Two-electron density-matrix bounds for sulfur trioxide (SO₃) with S–O at 2.9 Å, (12e, 10o)

The model geometry is planar D3h, with these bond lengths in Å: each S–O 1.44. From there S–O1, S–O2 and S–O3 are set to 2.9 Å, the pieces moving rigidly. H is the Coulomb Hamiltonian of 12 electrons in the 10 natural orbitals of a ¹B₁ CASSCF/def2-SVP solution, with 14 inner orbitals (8 a₁, 1 b₁, 5 b₂) kept full. This finite model is defined by its integrals in double precision, and its lower bounds say nothing about the continuum.

Orbitals (C2v labels; main atomic weights):
1 (b₁): S 3pπ
2 (a₁): S 3s
3 (a₁): σ(S–O1); S 3p 47%, O1 2p 46%
4 (b₂): σ(S–O2, S–O3); O2/O3 2p 52%, S 3p 48%
5 (a₁): nonbonding; O2/O3 2p 87%, O1 2p 12%
6 (a₂): nonbonding π; O2/O3 2p 100%
7 (b₁): nonbonding π; O1 2p 74%, O2/O3 2p 26%
8 (b₁): nonbonding π; O2/O3 2p 73%, O1 2p 26%
9 (b₂): σ*(S–O2, S–O3); S 3p 52%, O2/O3 2p 48%
10 (a₁): σ*(S–O1); S 3p 52%, O1 2p 42%

The determinant Φ with occupations |0222200022⟩ lies at −621.0146 hartree. E is H's lowest singlet eigenvalue, in millihartree (mEh) from there, and −E will be called the correlation energy. How closely does each positivity condition bound E, and what does it forbid?

Energy bounds are rounded outwards (lower ones down, upper ones up). The gaps and percentages that follow come from the printed numbers.

⟨H⟩ is linear in the one- and two-electron density matrices (the moments), so its minimum under conditions that every state obeys is a lower bound, here certified in interval arithmetic. The minimizing moments are called the optimum. With annihilators a, occupations n = a†a and their total N, ⟨B†B⟩ ≥ 0 for any linear combination B of monomials aa (D), a†a† (Q) or a†a (G). For aaa (T1) or a†aa (T2), the three-electron terms cancel in ⟨B†B + BB†⟩ ≥ 0. The moments are spin-invariant, and obey the sum rules ⟨X(N − 12)⟩ = ⟨XS_z⟩ = 0 for X = 1 or a†a. So the 12 electrons form 21 singlet and 45 triplet pairs, and the 8 holes 10 and 18. The 737 distinct moments fill blocks of these sizes.
operators | A₁ | A₂ | B₁ | B₂
D, Q, spin 0 | 20 | 10 | 14 | 11
D, Q, spin 1 | 10 | 10 | 14 | 11
G, spin 0 | 30 | 20 | 28 | 22
G, spin 1 | 30 | 20 | 28 | 22
T1, spin 1/2 | 88 | 77 | 87 | 78
T1, spin 3/2 | 26 | 34 | 30 | 30
T2, spin 1/2 | 268 | 232 | 264 | 236
T2, spin 3/2 | 114 | 111 | 117 | 108

Full CI (3,464 ¹B₁ functions) gives a state Ψ with the leading weights |2211121011⟩ 0.040, |2211101211⟩ 0.040, |2211211101⟩ 0.040, |2212011111⟩ 0.039, |2222121000⟩ 0.034, |2222101200⟩ 0.034 and occupations 2.000, 2.000, 1.209, 1.166, 1.003, 1.002, 1.001, 0.998, 0.832, 0.791. By symmetry Φ has no weight in it, so the correlation energy here includes a change of configuration. Another singlet lies at most about 0.14 mEh higher, so an optimum may resemble a mixture of states more than Ψ. Ψ proves E ≤ −491.65 and is numerically exact, so a lower bound's gap to that is its own slack.

In the ladder, Pauli caps each spin orbital at one electron. An eigenvalue is the least value of a condition's mean square over B with coefficients of norm 1, and the last column has those below −10⁻⁵ of the next two conditions, at each optimum.
conditions | E ≥ | gap | gap over −E | seconds | eigenvalues
D | −7975 | 7483.35 | 1522% | 0.4 | Q −4.3, G −26
D+Pauli | −6476 | 5984.35 | 1217% | 0.5 | Q −1.0, G −9.8
DQ | −2573 | 2081.35 | 423% | 0.6 | G −2.9, T1 −0.50
DG | −583.7 | 92.05 | 19% | 0.7 | Q −0.27, T1 −0.19
DQG | −512.3 | 20.65 | 4.2% | 0.8 | T1 −0.12, T2 −0.26
DQG+T1 | −500.89 | 9.24 | 1.9% | 2.4 | T2 −0.077
DQG+T2 | −497.57 | 5.92 | 1.2% | 15 | T1 −0.0013
DQG+T1+T2 | −497.46 | 5.81 | 1.2% | 17 | –

D alone lets orbital 2 [S 3s] hold 5.01 electrons, and Pauli closes 20% of the D gap.

The D+Pauli optimum violates Q, for example on orbital 4 [σ(S–O2, S–O3)]. For B = a†₄↑a†₄↓, B†B = (1−n₄↑)(1−n₄↓) = 1 − n₄↑ − n₄↓ + n₄↑n₄↓ has the mean 0.191 in Ψ, but −0.992 in that optimum. In all, Q closes 65% of the D+Pauli gap. Imposing this inequality alone gains next to nothing.

The DQ optimum violates G, for example on orbitals 5 [nonbonding] and 7 [nonbonding π]. For B = a†₅↑a₇↓, B†B = (1−n₅↑)n₇↓ = n₇↓ − n₅↑n₇↓ has the mean 0.221 in Ψ, but −0.559 in that optimum. In all, G closes 99.0% of the DQ gap. Imposing this inequality alone gains next to nothing. All of G on these 2 orbitals gains next to nothing.

The DG optimum violates Q, for example on orbital 1 [S 3pπ]. For B = a†₁↑a†₁↓, B†B = (1−n₁↑)(1−n₁↓) = 1 − n₁↑ − n₁↓ + n₁↑n₁↓ has the rounded mean 0.000 in Ψ, but −0.105 in that optimum. In all, Q closes 78% of the DG gap. Imposing this inequality alone gives E ≥ −578.3, or 7.6% of the gain from Q.

The DQG optimum violates T1, for example on orbitals 4 [σ(S–O2, S–O3)], 5 [nonbonding] and 9 [σ*(S–O2, S–O3)]. For B = a₉↑a₅↑a₄↑ (braces are anticommutators), {B†, B} = n₄↑n₅↑n₉↑ + (1−n₄↑)(1−n₅↑)(1−n₉↑) = 1 − n₄↑ − n₅↑ − n₉↑ + n₄↑n₅↑ + n₄↑n₉↑ + n₅↑n₉↑ has the mean 0.062 in Ψ, but −0.062 in that optimum. In all, T1 closes 55% of the DQG gap. Imposing this inequality alone gains next to nothing. All of T1 on these 3 orbitals gains next to nothing.

The DQG optimum violates T2, for example on orbitals 3 [σ(S–O1)], 4 [σ(S–O2, S–O3)], 9 [σ*(S–O2, S–O3)] and 10 [σ*(S–O1)]. Take B₁ = a†₉↑a₁₀↑a₃↑ and B₂ = a†₄↓a₁₀↓a₃↑.
rounded mean of | Ψ | DQG
{B₁†, B₁} = n₃↑(1−n₉↑)n₁₀↑ + (1−n₃↑)n₉↑(1−n₁₀↑) = n₉↑ − n₃↑n₉↑ + n₃↑n₁₀↑ − n₉↑n₁₀↑ | 0.169 | 0.058
{B₂†, B₂} = n₃↑(1−n₄↓)n₁₀↓ + (1−n₃↑)n₄↓(1−n₁₀↓) | 0.097 | 0.014
{B₁†, B₂} = −[n₃↑ + (1−n₃↑)]a†₄↓a†₁₀↑a₁₀↓a₉↑ = −a†₄↓a†₁₀↑a₁₀↓a₉↑ | 0.034 | 0.073
In the last column the cross term's size exceeds the Cauchy–Schwarz limit √(0.058×0.014) = 0.028. For B = B₁ − B₂, ⟨B†B + BB†⟩ = 0.058 + 0.014 − 2×0.073 = −0.074, against 0.198 in Ψ. In all, T2 closes 71% of the DQG gap. Imposing this 2×2 block alone gains next to nothing. All of T2 on these 4 orbitals gives E ≥ −511.54, or 5.2% of the gain from T2.

The DQG+T1 optimum violates T2, for example on orbitals 2 [S 3s], 4 [σ(S–O2, S–O3)], 5 [nonbonding] and 9 [σ*(S–O2, S–O3)]. Take B₁ = a†₄↑a₉↑a₂↑ and B₂ = a†₂↓a₅↓a₂↑.
rounded mean of | Ψ | DQG+T1
{B₁†, B₁} = n₂↑(1−n₄↑)n₉↑ + (1−n₂↑)n₄↑(1−n₉↑) = n₄↑ − n₂↑n₄↑ + n₂↑n₉↑ − n₄↑n₉↑ | 0.22810 | 0.22239
{B₂†, B₂} = n₂↑(1−n₂↓)n₅↓ + (1−n₂↑)n₂↓(1−n₅↓) | 0.00007 | −0.00002
{B₁†, B₂} = −[n₂↑ + (1−n₂↑)]a†₂↓a†₉↑a₅↓a₄↑ = −a†₂↓a†₉↑a₅↓a₄↑ | 0.00037 | 0.00353
The last column's −0.00002 for B₂ is already impossible, and the cross term makes it worse. For B = B₁ − 37B₂, ⟨B†B + BB†⟩ = 0.22239 − 1369×0.00002 − 74×0.00353 = −0.06621, against 0.29655 in Ψ. In all, T2 closes 37% of the DQG+T1 gap. Imposing this 2×2 block alone gains next to nothing. All of T2 on these 4 orbitals gives E ≥ −500.86, or 0.9% of the gain from T2.

The optima's moments, here and above, are uncertified. In this selection, n with no arrow counts both spins, and S is an orbital's spin.
rounded mean of | Ψ | DQG+T1+T2 | DQG+T1 | DQG | DQ
n₁ | 2.000 | 1.476 | 1.374 | 1.627 | 1.997
n₂ | 2.000 | 1.999 | 1.999 | 1.999 | 1.671
n₃ | 1.209 | 1.350 | 1.408 | 1.404 | 1.181
n₄ | 1.166 | 1.360 | 1.407 | 1.411 | 1.003
n₅ | 1.003 | 1.035 | 1.044 | 1.079 | 1.002
n₆ | 1.002 | 1.017 | 1.020 | 1.010 | 1.000
n₇ | 1.001 | 1.017 | 1.020 | 1.009 | 1.000
n₈ | 0.998 | 1.004 | 0.999 | 1.008 | 1.000
n₉ | 0.832 | 0.874 | 0.872 | 0.723 | 0.999
n₁₀ | 0.791 | 0.868 | 0.857 | 0.730 | 1.146
a†₁₀↑a†₁₀↓a₃↓a₃↑ | −0.253 | −0.227 | −0.255 | −0.349 | 0.001
a†₈↑a†₈↓a₆↓a₆↑ | −0.199 | −0.161 | −0.176 | −0.213 | 0.000
a†₉↑a†₉↓a₄↓a₄↑ | −0.148 | −0.171 | −0.177 | −0.290 | 0.032
S₄·S₇ | −0.125 | −0.041 | 0.012 | 0.034 | −0.162
S₇·S₉ | −0.125 | −0.065 | −0.031 | 0.043 | −0.022

So −497.46 ≤ E ≤ −491.65.